Closing an energy window from both sides: 6 electrons in 8 orbitals of CuF₂⁺

CuF₂⁺, linear at the metal. It lies along z. We keep 6 electrons in 8 localized ROHF/def2-SVP orbitals of the triplet, and freeze the other 40. Filled in the mean field: 1 = px(F3), 2 = py(F3). Half filled: 3 = py(F2), 4 = dz²(Cu). Empty: 5 = outer πx(Cu–F3), 6 = outer πy(Cu–F3), 7 = outer πx′(Cu–F3), 8 = outer πy′(Cu–F3). Outer orbitals lie beyond the valence shells.

H = Σ h_pq E_pq + ½ Σ (pq|rs)(E_pq E_rs − δ_qr E_ps), where E_pq = a_p†a_q + b_p†b_q, and a and b annihilate up and down electrons. Our bounds are for this finite model, defined by these rounded integrals, with h_pq = h_qp, (pq|rs) = (qp|rs) = (rs|pq) and all others zero. Repulsion integrals under 8 were replaced by their mean field. All energies are in millihartree.
h11 = −3614, h22 = −3610, h33 = −2227, h44 = −2738, h55 = −1969, h66 = −1975, h77 = −1251, h88 = −1216, h15 = 664, h17 = −158, h23 = 63, h26 = 667, h28 = −152, h36 = −51, h38 = 22, h57 = −144, h58 = 2, h67 = −2, h68 = −144
(11|11) = 855, (11|22) = 769, (11|33) = 162, (11|44) = 327, (11|55) = 683, (11|66) = 628, (11|77) = 522, (11|88) = 496, (22|22) = 848, (22|33) = 164, (22|44) = 327, (22|55) = 626, (22|66) = 680, (22|77) = 487, (22|88) = 529, (33|33) = 943, (33|44) = 324, (33|55) = 174, (33|66) = 175, (33|77) = 195, (33|88) = 197, (44|44) = 1014, (44|55) = 336, (44|66) = 335, (44|77) = 379, (44|88) = 393, (55|55) = 590, (55|66) = 540, (55|77) = 455, (55|88) = 434, (66|66) = 589, (66|77) = 427, (66|88) = 461, (77|77) = 425, (77|88) = 398, (88|88) = 438
(12|12) = 41, (15|15) = 176, (16|16) = 18, (17|17) = 62, (18|18) = 9, (25|25) = 18, (26|26) = 176, (27|27) = 8, (28|28) = 63, (56|56) = 25, (57|57) = 52, (68|68) = 49, (78|78) = 16
(11|15) = −245, (11|17) = 31, (11|23) = −31, (11|26) = −218, (11|28) = 28, (11|36) = 15, (11|57) = −112, (11|68) = −89, (22|15) = −216, (22|17) = 30, (22|23) = −35, (22|26) = −244, (22|28) = 29, (22|36) = 17, (22|57) = −97, (22|68) = −101, (33|17) = 16, (33|23) = 33, (33|28) = 15, (33|36) = −22, (33|38) = −9, (33|57) = 24, (33|68) = 21, (44|17) = 51, (44|28) = 51, (44|38) = −22, (44|57) = 52, (44|68) = 52, (55|15) = −174, (55|17) = 31, (55|23) = −23, (55|26) = −160, (55|28) = 28, (55|36) = 12, (55|57) = −76, (55|68) = −61, (66|15) = −160, (66|17) = 29, (66|23) = −26, (66|26) = −175, (66|28) = 30, (66|36) = 13, (66|57) = −67, (66|68) = −69, (77|15) = −76, (77|17) = 12, (77|23) = −15, (77|26) = −77, (77|28) = 14, (77|57) = −30, (77|68) = −25, (88|15) = −78, (88|17) = 16, (88|23) = −17, (88|26) = −78, (88|28) = 13, (88|57) = −29, (88|68) = −26
(12|16) = −14, (12|25) = −14, (12|56) = 27, (12|78) = 17, (15|17) = −34, (15|23) = 12, (15|26) = 140, (15|28) = −23, (15|36) = −8, (15|57) = 51, (15|68) = 43, (16|25) = 18, (17|26) = −26, (17|28) = 46, (18|27) = 9, (23|26) = 13, (26|28) = −31, (26|36) = −10, (26|57) = 46, (26|68) = 48, (56|78) = 14, (57|68) = 38

We want a narrow window on the energy E of the lowest triplet. Is the lower bound or the trial state more at fault? The variational 2-RDM (two-electron reduced density matrix) lower bound, or bootstrap, is a semidefinite program. Its unknowns are the one- and two-body moments (expectation values), and it minimizes ⟨H⟩ under conditions that the true state meets. The moments that it finds, the minimizer, need not be those of any state. They can be taken real, and averaged over spin rotations and the changes of orbitals' signs that leave H unchanged. For an open shell, averaging over rotations makes the program smaller but the bound weaker. We start with the sum rules ⟨N⟩ = 6, ⟨E_pq N⟩ = 6⟨E_pq⟩ and ⟨S²⟩ = 2, and with ⟨O†O⟩ ≥ 0 for every O that removes two electrons (the P condition), adds two (Q) or moves one (G). At each step we try further conditions, going on to larger ones, up to a limit, if none gains much. We shortlist them by their results, and from that list keep the cheapest that gains at least two thirds as much as the best. We then try some larger trial states, and take the smallest that would gain more than that condition did. As if full CI were out of reach, we allow at most 1285 coefficients.

For orbital 1, say, α1 = a1†a1, β1 = b1†b1, α1′ = 1 − α1, n1 = E11, m1 = 2 − n1, q1 = n1 − 1, S1 is its spin, and s1 and d1 project on single and double occupation. A configuration lists the number of electrons in each orbital. The upper bound comes from a cheap configuration-interaction (CI) trial state, here CI in the configurations 22110000, 11111100, 20110200, 02112000, 11110011, 02110020, 20110002 and 11110110, at −12478.502. Its main configurations, with their weights rounded down, are 22110000 98.5%, 11111100 0.63%, 20110200 0.35%, 02112000 0.35%, 11110011 0.04%, 02110020 0.02%. We start from the minimizer's likeliest configuration, and add others, now and later, in order of their gains in perturbation theory. Numbers are computed in floating point unless they are called proved. Proved bounds are rounded outwards. Unproved energies and gains can be off by 1 in their last digit, as we round them so that they add up. Working uses the printed numbers, an expectation value given without working uses the unrounded moments, and a 0 may be a small number rounded.

Step 1. P, Q and G give −12481.970, which leaves a gap of 3.468. We show a few of the moments, rounded, in units of 10⁻⁴. We mostly pick ones that differ a lot from the trial state's, or that a test below depends on.
moment | meaning | trial state | minimizer
S1·S3 | spin correlation of px(F3) and py(F2) | 0 | 38
S1·S4 | spin correlation of px(F3) and dz²(Cu) | 0 | 43
S2·S3 | spin correlation of py(F3) and py(F2) | 0 | −90
S2·S4 | spin correlation of py(F3) and dz²(Cu) | 0 | 39
S3·S6 | spin correlation of py(F2) and outer πy(Cu–F3) | 0 | −103
E51² | a pair from px(F3) to outer πx(Cu–F3) | −1187 | −1304
E62² | a pair from py(F3) to outer πy(Cu–F3) | −1191 | −1312
Against the trial state, the minimizer changes the terms of H that move no electrons by +5.91. Among the others, it saves most on moving a pair from py(F3) to outer πy(Cu–F3) (−2.13), then a pair from px(F3) to outer πx(Cu–F3) (−2.06).

Erdahl's T1 condition is ⟨O†O + OO†⟩ ≥ 0 for any sum O of products of three annihilators. The three-body terms cancel. T2 is like T1, but for products of a creator followed by two annihilators. The negative eigenvalues of the whole T1 matrix, over spin orbitals, add up to −1084 in those units, with most weight on products of the orbitals 236 (22%), 145 (9%), 136 (8%) and 135 (7%). Those of T2 add up to −3301, led by 3†26 (7%), 6†36 (6%), 2†23 (3%) and 4†15 (3%).

To find the numbered tests, we scan thousands of simple inequalities at the minimizer, and pick a few that it breaks, favouring short ones with a large estimated gain.

(1) X = α3 + α6 − α2′ takes integer values, so X(X − 1) ≥ 0.
⟨½X(X − 1)⟩ = ⟨α2′ − α2′α3 − α2′α6 + α3α6⟩ = 93 − 75 − 78 + 1 = −59, which is impossible. The trial state gives 3.3.

(2) While dz²(Cu) holds one electron, the other orbitals have spin ½ or 3/2, to make 1 in all. Then S4·S = ½(S² + S4² − (S − S4)²) is 1 or −½. So S4·S ≤ s4.
⟨S4·S⟩ = ⟨¾ s4 + S1·S4 + S2·S4 + S3·S4 + S4·S5 + S4·S6 + S4·S7 + S4·S8⟩ = ¾(9992) + 43 + 39 + 2492 + 36 + 19 + 1 + 1 = 10125
⟨s4 − S4·S⟩ = 9992 − 10125 = −133, which is impossible. The trial state gives 0.

T2′ extends T2 by letting each of its two squares add its own single annihilators, on any of the same orbitals, to O. Braces limit O to some orbitals. Three sets in braces give the orbitals for each of O's three factors. We can ask that a few orbitals have a positive reduced density matrix, with only the electron numbers and spins that the other orbitals can complete. Its higher moments are new unknowns, shared with any other condition on those orbitals.
A condition's cost is its number of Lagrange multipliers: one for an equation or inequality, and r(r + 1)/2 for each spin block with r rows, which makes 6304 for P, Q and G. Its least eigenvalue is that of its matrix at the current minimizer, in the moments' units, with a row for each distinct product of operators. Its gain is the rise in the bound when we add it and solve again. A density matrix has a row for each allowed state. Higher moments are chosen to make the least eigenvalue as large as possible, even where kept conditions share them.
To search for good orbitals for a type of condition, we estimate the gains of many choices, solve with up to three of the most promising, and list the best. Other candidates may just take the orbitals of a numbered test. In all we solve with 11 conditions, and list 7.
condition | cost | least eigenvalue | gain
(1) alone | 1 | – | 0.117
(2) alone | 1 | – | 0.073
(2) for every choice of orbitals | 8 | – | 0.073
density matrix of {2,3,6} | 104 | −3.9 | 0.193
T1 on {1,2}{5,6}{1,2,3,4} | 355 | −58 | 0.614
T2′ on {2,3,6} | 606 | −62 | 0.172
T2 on {3,4,5,6}†{1,2}{5,6} | 664 | −56 | 0.760
We keep T1 on {1,2}{5,6}{1,2,3,4}, and the gap falls to 2.854.

We can also lower the upper bound. The trial state has 32 coefficients, one for each spin-adapted configuration, and we try some with more.
trial state | coefficients | fall in energy
the same CI with 00112200 and 11211000 added | 36 | 0.486
CI with at most two singly occupied orbitals | 420 | −19.822
CISDT (up to three electrons moved from 22110000) | 894 | 1.293
multireference CISD (up to two electrons moved from 22110000 or 11111100) | 937 | 1.617
We move to CISDT (up to three electrons moved from 22110000), at −12479.795, and the gap falls to 1.561.

Step 2. The unit is now 10⁻⁵.
moment | meaning | trial state | minimizer
d5 | outer πx(Cu–F3) doubly occupied | 365 | 405
m2n6 | holes in py(F3) times electrons in outer πy(Cu–F3) | 2157 | 2343
S2·S3 | spin correlation of py(F3) and py(F2) | 1 | 189
S3·S6 | spin correlation of py(F2) and outer πy(Cu–F3) | −1 | −323
E61E52 | electrons from px(F3) to outer πy(Cu–F3) and from py(F3) to outer πx(Cu–F3) | 5227 | 4812

The negative eigenvalues of T1 add up to −1411, led by 126 (8%), 125 (7%), 236 (7%) and 135 (6%). Those of T2 add up to −7481, led by 6†36 (4%), 6†26 (2%), 5†15 (2%) and 3†26 (2%).

(3) W = 8 S1·S5 + 3 S5·S6 vanishes unless outer πx(Cu–F3) has an unpaired electron. If only orbital 1 has one too, W ≥ −6, and if only 6 has, W ≥ −9/4. If both have, W is 11/4 in the quartet and −25/4 or ¾ in the doublets. So W ≥ −(25/4) s5.
⟨(25/4) s5 + 8 S1·S5 + 3 S5·S6⟩ = (25/4)(676) + 8(−492) + 3(−151) = −164, which is impossible. The trial state gives 19.9.

(4) X = α1′ + α2′ − α5 − α6 takes integer values, so X(X − 1) ≥ 0.
⟨½X(X − 1)⟩ = ⟨α5 + α6 + α1′α2′ − α1′α5 − α1′α6 − α2′α5 − α2′α6 + α5α6⟩ = 743 + 750 + 165 − 741 − 166 − 167 − 747 + 133 = −30, which is impossible. The trial state gives 10.3. Mixing in 30/40.3 ≈ 74% of the trial state would repair it, so alone it can close at most that much of the gap.

Doublet or quartet limits O to that spin.
We solve with 9 conditions, and list 7.
condition | cost | least eigenvalue | gain
(4) alone | 1 | – | 0.122
density matrix of {1,5,6} | 104 | −0.97 | 0.082
quartet T2 on {1,2,5,6} | 300 | −32 | 0.224
(3) for every choice of orbitals | 336 | – | 0.020
T2 on {3,4,5,6}†{1,2}{5,6} | 664 | −50 | 0.232
T2 on {5,6}†{1,2,5}{1,6,7} | 731 | −24 | 0.135
density matrix of {1,2,5,6} | 879 | −0.85 | 0.409
We keep the density matrix of {1,2,5,6}, and the gap falls to 1.152.

trial state | coefficients | fall in energy
the same CI with 00112200, 00111210 and 00112101 added | 901 | 0.315
the same CI with 00112200, 00111210, 00112101, 00110220, 00112002, 00111111, 00212100 and 00110022 added | 914 | 0.335
multireference CISD (up to two electrons moved from 22110000 or 11111100) | 937 | 0.324
CI with at most four singly occupied orbitals | 1260 | −20.744
The condition gained more, so the trial state stays.

Step 3. The unit is now 10⁻⁴.
moment | meaning | trial state | minimizer
q4n8 | excess electrons in dz²(Cu) times electrons in outer πy′(Cu–F3) | 0 | −3
S3·S6 | spin correlation of py(F2) and outer πy(Cu–F3) | 0 | −11
S3·S8 | spin correlation of py(F2) and outer πy′(Cu–F3) | 0 | −6
E83q4 | an electron from py(F2) to outer πy′(Cu–F3), times excess electrons in dz²(Cu) | 0 | 3
E51E62 | electrons from px(F3) to outer πx(Cu–F3) and from py(F3) to outer πy(Cu–F3) | −1584 | −1635
Against the trial state, the minimizer changes the terms of H that move no electrons by +2.66. Among the others, it saves most on moving two electrons from px(F3) and py(F3) to outer πx(Cu–F3) and outer πy(Cu–F3) (−1.48), then a pair from px(F3) to outer πx(Cu–F3) (−0.67), then a pair from py(F3) to outer πy(Cu–F3) (−0.60).

The negative eigenvalues of T1 add up to −93, led by 126 (10%), 127 (8%), 125 (8%) and 128 (7%). Those of T2 add up to −413, led by 8†38 (3%), 3†34 (2%), 2†33 (2%) and 6†26 (2%).

(5) This tests the amplitude for moving an electron from py(F2) to outer πy′(Cu–F3) with the T1 operators u = a4b4a8, v = a3a4b4 and w = a2a4b4, writing (u,v) for ⟨u†v + vu†⟩.
(u,u) = ⟨α4β4α8 + α4′β4′α8′⟩ = ⟨1 − α4 − β4 − α8 + α4β4 + α4α8 + β4α8⟩ = 10000 − 5001 − 5001 − 6 + 2 + 3 + 2 = −1, which is already impossible
(v,v) = ⟨α3α4β4 + α3′α4′β4′⟩ = ⟨1 − α3 − α4 − β4 + α3α4 + α3β4 + α4β4⟩ = 10000 − 5002 − 5001 − 5001 + 3334 + 1669 + 2 = 1
(w,w) = ⟨α2α4β4 + α2′α4′β4′⟩ = ⟨α2′ − α2′α4 − α2′β4 + α4β4⟩ = 84 − 41 − 43 + 2 = 2
(u,v) = ⟨−a8†a3 + a8†a3α4 + a8†a3β4⟩ = −0 + 1 + 1 = 2
(u,w) = ⟨−a8†a2 + a8†a2α4 + a8†a2β4⟩ = −42 + 21 + 21 = 0
(v,w) = ⟨−a3†a2 + a3†a2α4 + a3†a2β4⟩ = −83 + 26 + 55 = −2
For O = 3u − 2v − w, (O,O) = 9(−1) + 4(1) + 2 − 12(2) − 6(0) + 4(−2) = −35, which is impossible. The trial state gives 0.

(6) The spin of outer πy′(Cu–F3) can't pair fully with py(F3) and py(F2) at once. They have spin j ≤ 1, and its product with a spin ½ is at least −(j + 1)/2. So S8·(S2 + S3) ≥ −s8.
⟨s8 + S2·S8 + S3·S8⟩ = 4 + (−3) + (−6) = −5, which is impossible. The trial state gives 1.8. So alone it can close at most 5/6.8 ≈ 74% of the gap.

We solve with 24 conditions, and list 9. From a long list like this one we also drop some at random, but never the best of all.
condition | cost | least eigenvalue | gain
(6) alone | 1 | – | 0.002
(5) with any coefficients | 6 | −2.5 | 0.022
density matrix of {2,3,8} | 104 | −0.18 | 0.006
T2 on {3,4,5,6}†{1,2}{5,6} | 664 | −2.2 | 0.002
density matrices of {1,2,7,8} and {2,6,7,8} | 1758 | −0.04 | 0.140
T1 on {1,2,5,6,7,8} | 2695 | −1.9 | 0.164
T2′ on {6,7,8}†{1,2,5}{1,6,7,8} | 3882 | −1.3 | 0.092
T1 on {1,2,3,5,6,7,8} | 6958 | −2.8 | 0.277
quartet T2 on {1,2,4,5,6,7,8} | 10878 | −1.5 | 0.190
The last addition has cut the gain of T2 on {3,4,5,6}†{1,2}{5,6} from 0.232 to 0.002. We keep T1 on {1,2,3,5,6,7,8}, and the gap falls to 0.875.

trial state | coefficients | fall in energy
the same CI with 00112200, 00111210 and 00112101 added | 901 | 0.315
the same CI with 00112200, 00111210, 00112101, 00110220, 00112002, 00111111, 00212100 and 00110022 added | 914 | 0.335
multireference CISD (up to two electrons moved from 22110000 or 11111100) | 937 | 0.324
multireference CISD (up to two electrons moved from 22110000, 11111100 or 20110200) | 983 | 0.329
We move to the same CI with 00112200, 00111210 and 00112101 added, at −12480.110, and the gap falls to 0.560.

Step 4. The unit is now 10⁻⁵.
moment | meaning | trial state | minimizer
S2·S3 | spin correlation of py(F3) and py(F2) | 1 | 80
S3·S6 | spin correlation of py(F2) and outer πy(Cu–F3) | −1 | −173
S3·S8 | spin correlation of py(F2) and outer πy′(Cu–F3) | 0 | −39
E51² | a pair from px(F3) to outer πx(Cu–F3) | −12025 | −12205
E51E62 | electrons from px(F3) to outer πx(Cu–F3) and from py(F3) to outer πy(Cu–F3) | −16068 | −16307

The negative eigenvalues of T1 add up to −132, led by 346 (15%), 334 (13%), 348 (12%) and 446 (9%). Those of T2 add up to −1791, led by 3†34 (4%), 6†36 (4%), 8†38 (3%) and 6†26 (3%).

(7) X = α3 + α6 + α8 − α2′ takes integer values, so X(X − 1) ≥ 0.
⟨½X(X − 1)⟩ = ⟨α2′ − α2′α3 − α2′α6 − α2′α8 + α3α6 + α3α8 + α6α8⟩ = 827 − 405 − 730 − 57 + 317 + 18 + 2 = −28, which is impossible. The trial state gives 15.7.

Three-positivity is ⟨O†O⟩ ≥ 0 for every O with terms of degree one and three, with the three-body moments as new unknowns.
We solve with 11 conditions, and list 9.
condition | cost | least eigenvalue | gain
density matrix of {2,3,6,8} | 879 | −0.53 | 0.047
quartet T2 on {1,2,5,6,7,8} | 4095 | −4.9 | 0.088
three-positivity on {1,2,7,8} | 5732 | −4.8 | 0.057
T2′ on {1,2,6,7,8} | 10455 | −4.4 | 0.053
quartet T2 on {1,2,4,5,6,7,8} | 10878 | −4.9 | 0.088
T2 on {1,5,6,7,8}†{1,2,3}{3,5,6,7,8} | 13070 | −13 | 0.051
all of T1 | 15792 | −25 | 0.014
T2′ on {1,2,5,6,7,8} | 30201 | −15 | 0.211
T2 on {2,3,5,6,7,8}†{1,2,3,5}{1,3,5,6,7,8} | 33381 | −32 | 0.112
We keep T2′ on {1,2,5,6,7,8}, and the gap falls to 0.349.

trial state | coefficients | fall in energy
the same CI with 00212100, 00112002 and 00110220 added | 904 | 0.015
the same CI with 00212100, 00112002, 00110220, 00111111, 00110022, 01012200, 00110202 and 00112020 added | 917 | 0.022
multireference CISD (up to two electrons moved from 22110000 or 11111100) | 937 | 0.009
multireference CISD (up to two electrons moved from 22110000, 11111100 or 20110200) | 983 | 0.014
The condition gained more, so the trial state stays.

Step 5.
moment | meaning | trial state | minimizer
q4 | excess electrons in dz²(Cu) | 0 | 3
m1q4 | holes in px(F3) times excess electrons in dz²(Cu) | 0 | −14
S3·S6 | spin correlation of py(F2) and outer πy(Cu–F3) | −1 | −170
S3·S8 | spin correlation of py(F2) and outer πy′(Cu–F3) | 0 | −70
E51E62 | electrons from px(F3) to outer πx(Cu–F3) and from py(F3) to outer πy(Cu–F3) | −16068 | −16215
Against the trial state, the minimizer changes the terms of H that move no electrons by +0.75. Among the others, it saves most on moving two electrons from px(F3) and py(F3) to outer πx(Cu–F3) and outer πy(Cu–F3) (−0.43), then a pair from px(F3) to outer πx(Cu–F3) (−0.21), then a pair from py(F3) to outer πy(Cu–F3) (−0.13).

The negative eigenvalues of T1 add up to −340, led by 346 (17%), 234 (17%), 246 (15%) and 334 (13%). Those of T2 add up to −1716, led by 8†38 (6%), 3†34 (6%), 4†36 (4%) and 3†46 (3%).

(8) An orbital that is empty or doubly occupied acts as a spin ½ (Anderson's pseudospin), which adding a pair flips. W = ¼[(n1 − 1)(n4 − 1) − (E14² + E41²)] is a product of the pseudospins of px(F3) and dz²(Cu). It is ¼ or −¾ if neither is singly occupied, and otherwise 0. So W ≤ ¼(1 − s4).
⟨¼(1 − s4) − W⟩ = ⟨¼ − ¼ q4 − ¼ s4 + ¼ m1q4 + ½ E41²⟩ = 25000 − ¼(3) − ¼(99997) + ¼(−14) + ½(0) = −3.5, which is impossible. The trial state gives 0.

We solve with 9 conditions, and list 7.
condition | cost | least eigenvalue | gain
(8) alone | 1 | – | 0.001
density matrix of {1,4} | 15 | −1.8 | 0.003
density matrix of {2,3,6,8} | 879 | −0.59 | 0.031
T2 on {1,2,3,6,8}†{2,3,4}{3,4,6,8} | 6085 | −52 | 0.020
three-positivity on {2,3,4,6,8} | 21330 | −83 | 0.021
quartet T2 | 25200 | −37 | 0.028
T2 on {2,3,5,6,7,8}†{1,2,3,5}{1,3,5,6,7,8} | 33381 | −36 | 0.016
We keep the density matrix of {2,3,6,8}, and the gap falls to 0.318.

trial state | coefficients | fall in energy
the same CI with 00212100, 00112002 and 00110220 added | 904 | 0.015
the same CI with 00212100, 00112002, 00110220, 00111111, 00110022, 01012200, 00110202 and 00112020 added | 917 | 0.022
multireference CISD (up to two electrons moved from 22110000 or 11111100) | 937 | 0.009
multireference CISD (up to two electrons moved from 22110000, 11111100 or 20110200) | 983 | 0.014
The condition gained more, so the trial state stays.

We stop here, as the conditions' gains have become small next to their total so far.

These five additions cost 39272. Leaving out each addition in turn would lose 0.000, 0.034, 0.070, 0.195 and 0.031. So T1 on {1,2}{5,6}{1,2,3,4} could now be dropped. For comparison, with the last trial state, P, Q and G would leave 0.617 with all of T1 at a cost of 15792, or 0.074 with all of T2′ at a cost of 164856.

For the member of the multiplet with Sz = S, which S₊ annihilates, instead of the average over rotations, P, Q and G alone would cost 18200 and leave an energy gap of 0.893.

For the conditions that we kept, the Lagrange multipliers write H as a constant plus terms with nonnegative expectation values (a sum-of-squares certificate, too long to print). Rounding them and the trial state, checking in exact arithmetic and rounding the result outwards proves −12480.429 ≤ E ≤ −12480.110.
Evaluating the certificate in the trial state shows where the remaining gap is, rounded so as to add up: 0.012 in P, 0.171 in G, 0.034 in the density matrix of {1,2,5,6}, 0.029 in T1 on {1,2,3,5,6,7,8}, 0.060 in T2′ on {1,2,5,6,7,8} and 0.012 in the density matrix of {2,3,6,8}. The other conditions have under 0.001 each. Full CI, which is affordable here, gives −12480.132, so 0.022 of the gap is the trial state's own error.